Two-electron density-matrix bounds for sulfur tetrafluoride (SF₄) with S–F2 and S–F4 at 2.8 Å, (6e, 6o)

The model geometry is C2v, with these bond lengths in Å: S–F1, S–F3 1.69; S–F2, S–F4 1.62. Angles: F1–S–F2 89°, F2–S–F4 100°. From there S–F2 and S–F4 are set to 2.8 Å, the pieces moving rigidly. H is the Coulomb Hamiltonian of 6 electrons in the 6 natural orbitals of a ¹A₁ CASSCF/6-31G solution, with 23 inner orbitals (10 a₁, 2 a₂, 6 b₁, 5 b₂) kept full. This finite model is defined by its integrals in double precision, and its lower bounds say nothing about the continuum.

Orbitals (C2v labels; main atomic weights):
1 (a₁): σ*(S–F1, S–F3); F1/F3 2p 73%, S 3s 19%
2 (b₂), 3 (a₁): σ(S–F2, S–F4); F2/F4 2p 52%, S 3p 42%
4 (a₁): σ*(S–F2, S–F4); F2/F4 2p 47%, S 3p 45%
5 (b₂): σ*(S–F2, S–F4); F2/F4 2p 48%, S 3p 46%
6 (b₁): σ*(S–F1, S–F3); S 3p 62%, F1/F3 2p 28%

The determinant Φ with occupations |222000⟩ lies at −794.4796 hartree. E is H's lowest singlet eigenvalue, in millihartree (mEh) from there, and −E will be called the correlation energy. How closely does each positivity condition bound E, and what does it forbid?

Energy bounds are rounded outwards (lower ones down, upper ones up). The gaps and percentages that follow come from the printed numbers, and are rounded down where marked ≥.

⟨H⟩ is linear in the one- and two-electron density matrices (the moments), so its minimum under conditions that every state obeys is a lower bound, here certified in interval arithmetic. The minimizing moments are called the optimum. With annihilators a, occupations n = a†a and their total N, ⟨B†B⟩ ≥ 0 for any linear combination B of monomials aa (D), a†a† (Q) or a†a (G). For aaa (T1) or a†aa (T2), the three-electron terms cancel in ⟨B†B + BB†⟩ ≥ 0. The moments are spin-invariant, and obey the sum rules ⟨X(N − 6)⟩ = ⟨XS_z⟩ = 0 for X = 1 or a†a. So the 6 electrons form 6 singlet and 9 triplet pairs, as do the 6 holes. The 135 distinct moments fill blocks of these sizes.
operators | A₁ | A₂ | B₁ | B₂
D, Q, spin 0 | 10 | 2 | 3 | 6
D, Q, spin 1 | 4 | 2 | 3 | 6
G, spin 0 | 14 | 4 | 6 | 12
G, spin 1 | 14 | 4 | 6 | 12
T1, spin 1/2 | 23 | 12 | 13 | 22
T1, spin 3/2 | 4 | 6 | 4 | 6
T2, spin 1/2 | 72 | 36 | 40 | 68
T2, spin 3/2 | 27 | 18 | 17 | 28

H couples Φ by V = 257 mEh to a function with occupations |211110⟩ that lies Δ = 389 above it, so those two alone reach about Δ/2 − √(V² + Δ²/4) = −128. Full CI (56 ¹A₁ functions) gives a state Ψ with the leading weights |222000⟩ 0.339, |211110⟩ 0.229, |220200⟩ 0.152, |202020⟩ 0.143, |200220⟩ 0.111, |022002⟩ 0.0069 and occupations 1.961, 1.242, 1.223, 0.777, 0.758, 0.039. With such a weight, Φ may lie well above the Hartree–Fock determinant, which would make relative gaps look smaller. Ψ proves E ≤ −414.9882 and is numerically exact, so a lower bound's gap to that is its own slack. Among cheaper upper bounds, CISD (20 functions) gives −348, CISDT (36 functions) gives −349 and CISDTQ (52 functions) gives −411.2.

In the ladder, Pauli caps each spin orbital at one electron. An eigenvalue is the least value of a condition's mean square over B with coefficients of norm 1, and the last column has those below −10⁻⁵ of the next two conditions, at each optimum.
conditions | E ≥ | gap | gap over −E | seconds | eigenvalues
D | −1465 | 1050.0118 | 253% | 0.01 | Q −1.5, G −3.5
D+Pauli | −1435 | 1020.0118 | 246% | 0.01 | Q −0.98, G −3.1
DQ | −631 | 216.0118 | 52% | 0.02 | G −1.1, T1 −0.50
DG | −427.86 | 12.8718 | 3.1% | 0.03 | Q −0.15, T1 −0.16
DQG | −418.56 | 3.5718 | 0.86% | 0.04 | T1 −0.067, T2 −0.11
DQG+T1 | −415.624 | 0.6358 | 0.15% | 0.06 | T2 −0.015
DQG+T2 | −415.0616 | 0.0734 | 0.018% | 0.2 | T1 −0.00004
DQG+T1+T2 | −415.0569 | 0.0687 | 0.017% | 0.2 | –

D alone lets orbital 1 [σ*(S–F1, S–F3)] hold 2.55 electrons, and Pauli closes 2.9% of the D gap.

The D+Pauli optimum violates Q, for example on orbital 1 [σ*(S–F1, S–F3)]. For B = a†₁↑a†₁↓, B†B = (1−n₁↑)(1−n₁↓) = 1 − n₁↑ − n₁↓ + n₁↑n₁↓ has the mean 0.020 in Ψ, but −0.965 in that optimum. In all, Q closes 79% of the D+Pauli gap. Imposing this inequality alone gives E ≥ −1344, or 11% of the gain from Q.

The DQ optimum violates G, for example on orbitals 2, 3 [σ(S–F2, S–F4)] and 4, 5 [σ*(S–F2, S–F4)]. Take B₁ = a†₃↓a₄↓ and B₂ = a†₂↑a₅↑.
rounded mean of | Ψ | DQ
B₁†B₁ = (1−n₃↓)n₄↓ = n₄↓ − n₃↓n₄↓ | 0.309 | −0.046
B₂†B₂ = (1−n₂↑)n₅↑ = n₅↑ − n₂↑n₅↑ | 0.299 | −0.048
B₁†B₂ = a†₄↓a₃↓a†₂↑a₅↑ = −a†₂↑a†₄↓a₅↑a₃↓ | −0.084 | −0.768
The last column's −0.048 for B₂ is already impossible, and the cross term makes it worse. For B = B₁ + B₂, ⟨B†B⟩ = −0.046 − 0.048 − 2×0.768 = −1.630, against 0.440 in Ψ. In all, G closes 98% of the DQ gap. Imposing this 2×2 block alone gains next to nothing. All of G on these 4 orbitals gives E ≥ −448.8, or 86% of the gain from G.

The DG optimum violates Q, for example on orbitals 1 [σ*(S–F1, S–F3)], 3 [σ(S–F2, S–F4)] and 4 [σ*(S–F2, S–F4)]. Take B₁ = a†₄↑a†₄↓, B₂ = a†₃↑a†₃↓ and B₃ = a†₁↑a†₁↓.
rounded mean of | Ψ | DG
B₁†B₁ = (1−n₄↑)(1−n₄↓) = 1 − n₄↑ − n₄↓ + n₄↑n₄↓ | 0.495 | 0.489
B₂†B₂ = (1−n₃↑)(1−n₃↓) = 1 − n₃↑ − n₃↓ + n₃↑n₃↓ | 0.272 | 0.246
B₃†B₃ = (1−n₁↑)(1−n₁↓) = 1 − n₁↑ − n₁↓ + n₁↑n₁↓ | 0.020 | −0.016
B₁†B₂ = a₄↓a₄↑a†₃↑a†₃↓ = a†₃↑a†₃↓a₄↓a₄↑ | −0.360 | −0.338
B₁†B₃ = a₄↓a₄↑a†₁↑a†₁↓ = a†₁↑a†₁↓a₄↓a₄↑ | −0.002 | −0.084
B₂†B₃ = a₃↓a₃↑a†₁↑a†₁↓ = a†₁↑a†₁↓a₃↓a₃↑ | 0.001 | −0.061
The last column's −0.016 for B₃ is already impossible, and the cross terms make it worse. For B = B₁ + B₂ + B₃, ⟨B†B⟩ = 0.489 + 0.246 − 0.016 − 2×0.338 − 2×0.084 − 2×0.061 = −0.247, against 0.065 in Ψ. In all, Q closes 72% of the DG gap. Imposing this 3×3 block alone gives E ≥ −427.33, or 5.7% of the gain from Q. All of Q on these 3 orbitals gives E ≥ −425.36, or 27% of that gain.

The DQG optimum violates T1, for example on orbitals 2 [σ(S–F2, S–F4)] and 4, 5 [σ*(S–F2, S–F4)]. Take B₁ = a₄↓a₄↑a₂↑ and B₂ = a₅↓a₅↑a₂↑ (braces are anticommutators).
rounded mean of | Ψ | DQG
{B₁†, B₁} = n₂↑n₄↑n₄↓ + (1−n₂↑)(1−n₄↑)(1−n₄↓) = 1 − n₂↑ − n₄↑ − n₄↓ + n₂↑n₄↑ + n₂↑n₄↓ + n₄↑n₄↓ | 0.301 | 0.245
{B₂†, B₂} = n₂↑n₅↑n₅↓ + (1−n₂↑)(1−n₅↑)(1−n₅↓) | 0.007 | −0.002
{B₁†, B₂} = [n₂↑ + (1−n₂↑)]a†₄↑a†₄↓a₅↓a₅↑ = a†₄↑a†₄↓a₅↓a₅↑ | 0.044 | 0.111
The last column's −0.002 for B₂ is already impossible, and the cross term makes it worse. For B = B₁ − 2B₂, ⟨B†B + BB†⟩ = 0.245 − 4×0.002 − 4×0.111 = −0.207, against 0.153 in Ψ. In all, T1 closes 82% of the DQG gap. Imposing this 2×2 block alone gives E ≥ −417.97, or 20% of the gain from T1. All of T1 on these 3 orbitals gives E ≥ −417.66, or 31% of that gain.

The DQG optimum violates T2, for example on orbitals 2, 3 [σ(S–F2, S–F4)] and 5 [σ*(S–F2, S–F4)]. Take B₁ = a†₂↓a₅↑a₃↑ and B₂ = a†₃↓a₅↑a₂↑.
rounded mean of | Ψ | DQG
{B₁†, B₁} = (1−n₂↓)n₃↑n₅↑ + n₂↓(1−n₃↑)(1−n₅↑) = n₂↓ − n₂↓n₃↑ − n₂↓n₅↑ + n₃↑n₅↑ | 0.301 | 0.243
{B₂†, B₂} = n₂↑(1−n₃↓)n₅↑ + (1−n₂↑)n₃↓(1−n₅↑) | 0.007 | −0.004
{B₁†, B₂} = −[n₅↑ + (1−n₅↑)]a†₃↑a†₃↓a₂↓a₂↑ = −a†₃↑a†₃↓a₂↓a₂↑ | −0.044 | −0.109
The last column's −0.004 for B₂ is already impossible, and the cross term makes it worse. For B = B₁ + 2B₂, ⟨B†B + BB†⟩ = 0.243 − 4×0.004 − 4×0.109 = −0.209, against 0.153 in Ψ. In all, T2 closes 98% of the DQG gap. Imposing this 2×2 block alone gives E ≥ −418.09, or 13% of the gain from T2. All of T2 on these 3 orbitals gives E ≥ −417.22, or 38% of that gain.

The DQG+T1 optimum violates T2, for example on orbitals 1 [σ*(S–F1, S–F3)], 4 [σ*(S–F2, S–F4)] and 6 [σ*(S–F1, S–F3)]. Take B₁ = a†₆↓a₁↓a₁↑, B₂ = n₆↓a₆↑ and B₃ = a†₄↑a₆↑a₁↑.
rounded mean of | Ψ | DQG+T1
{B₁†, B₁} = n₁↑n₁↓(1−n₆↓) + (1−n₁↑)(1−n₁↓)n₆↓ = n₆↓ + n₁↑n₁↓ − n₁↑n₆↓ − n₁↓n₆↓ | 0.99980 | 0.99973
{B₂†, B₂} = n₆↑n₆↓ + (1−n₆↑)n₆↓ | 0.01963 | 0.02026
{B₃†, B₃} = n₁↑(1−n₄↑)n₆↑ + (1−n₁↑)n₄↑(1−n₆↑) | 0.00010 | 0.00016
{B₁†, B₂} = a†₁↑a†₁↓a₆↓a†₆↓a₆↓a₆↑ = a†₁↑a†₁↓a₆↓a₆↑ | −0.13823 | −0.14025
{B₁†, B₃} = −[n₁↑ + (1−n₁↑)]a†₁↓a†₄↑a₆↓a₆↑ = −a†₁↓a†₄↑a₆↓a₆↑ | −0.00518 | −0.00574
{B₂†, B₃} = −[n₆↑n₆↓ + (1−n₆↑)n₆↓]a†₄↑a₁↑ = −n₆↓a†₄↑a₁↑ | 0.00071 | 0.00008
For B = B₁ + 6B₂ + 8B₃, the last column gives ⟨B†B + BB†⟩ = 0.99973 + 36×0.02026 + 64×0.00016 − 12×0.14025 − 16×0.00574 + 96×0.00008 = −0.02783, against 0.03940 in Ψ. In all, T2 closes 89% of the DQG+T1 gap. Imposing this 3×3 block alone gives E ≥ −415.599, or 4.4% of the gain from T2. All of T2 on these 3 orbitals gives E ≥ −415.523, or 18% of that gain.

The optima's moments, here and above, are uncertified. In this selection, n with no arrow counts both spins, and S is an orbital's spin.
rounded mean of | Ψ | DQG+T1+T2 | DQG+T1 | DQG | DQ
n₁ | 1.961 | 1.961 | 1.959 | 1.959 | 1.891
n₂ | 1.242 | 1.241 | 1.243 | 1.272 | 1.000
n₃ | 1.223 | 1.224 | 1.231 | 1.255 | 1.006
n₄ | 0.777 | 0.775 | 0.769 | 0.744 | 1.001
n₅ | 0.758 | 0.759 | 0.757 | 0.730 | 1.000
n₆ | 0.039 | 0.039 | 0.041 | 0.041 | 0.102
a†₄↑a†₄↓a₃↓a₃↑ | −0.360 | −0.359 | −0.355 | −0.365 | −0.003
a†₅↑a†₅↓a₂↓a₂↑ | −0.357 | −0.356 | −0.353 | −0.362 | −0.004
a†₆↑a†₆↓a₁↓a₁↑ | −0.138 | −0.138 | −0.140 | −0.141 | −0.317
S₂·S₃ | −0.140 | −0.144 | −0.158 | −0.164 | 0.001
S₄·S₅ | −0.140 | −0.144 | −0.157 | −0.167 | 0.001

So −415.0569 ≤ E ≤ −414.9882. CISD provably holds at least 348/418.56 ≥ 83.1% of the correlation energy by DQG, and 348/415.0569 ≥ 83.8% by DQG+T1+T2.